Ground state of 5 particles with the Coulomb repulsion 1/r on a cone

5 identical classical particles lie on the cone z = 0.5ρ, ρ ≤ 1 (ρ is the distance from the z axis). Each of the 10 pairs adds v = 1/r, with r the straight-line distance. Enclose the lowest energy E₀ over all configurations.

Bounds are rounded outwards (lower ones down, upper ones up). Gaps come from the printed bounds.

The tangent in r² at r = 1.58 gives v ≥ 0.94936 − 0.12677r² (rounded outwards). All points lie in a ball of squared radius 1, so Σ_pairs r² ≤ 25, and E₀ ≥ 6.324. A regular 5-gon at ρ = 1 has the distances 1.176, 1.902. Unrounded, they give v = 0.850651, 0.525731, so E₀ ≤ 6.88191.

The best of 600 numerical descents (point group D5h), with its particles grouped by place on the meridian, and with distances and energies from the unrounded positions:
particles | ρ | z | azimuths φ (°) | nearest r | Σv within
5 | 1 | 0.5 | 0 72 144 216 288 | 1.176 | 6.88191
The total, verified and rounded up, gives E₀ ≤ 6.88191.

Let K(x, x′) = Σ_m K_m(s, s′) cos m(φ − φ′), s being the place on the meridian. If each K_m is a positive semidefinite form in a few functions of s, then Σ_ij K, with i = j included, is a sum of squares. Subtracting it and sharing the one-body terms among the pairs gives E₀ ≥ 10 min [v − 2K(x, x′) + W(x) + W(x′)] with W = −K(x, x)/4. With functions adapted to the trial configuration above, a semidefinite program picks K at sampled positions, and the minimum is then bounded rigorously on small cells that cover all positions. Its dual, the relaxed optimum, is a pair distribution that no configuration need have. The table gives its (uncertified) particle count and mean z. Gaps are relative to 5a|v′(a)| = 4.24, with a = 1.18 the median nearest distance.
functions for m = 0, 1, … | relaxed optimum | lower bound | gap | seconds
2 1 | 5 at 0.5 | 6.323 | 13% | 5.0
3 1 1 1 | 5 at 0.5 | 6.88180 | 0.0026% | 5.3

A harmonic costs nothing on a thin ring where its own sum vanishes. On the trial's largest row, the unrounded angles give Σ_ij cos m(φ − φ′) = 0 for m = 1 to 3. Most of the best kernel's gap of 0.00011 is lost in passing from sampled positions to whole cells.

In all, 6.88180 ≤ E₀ ≤ 6.88191, a gap of 0.0026% against the tangent's 13%.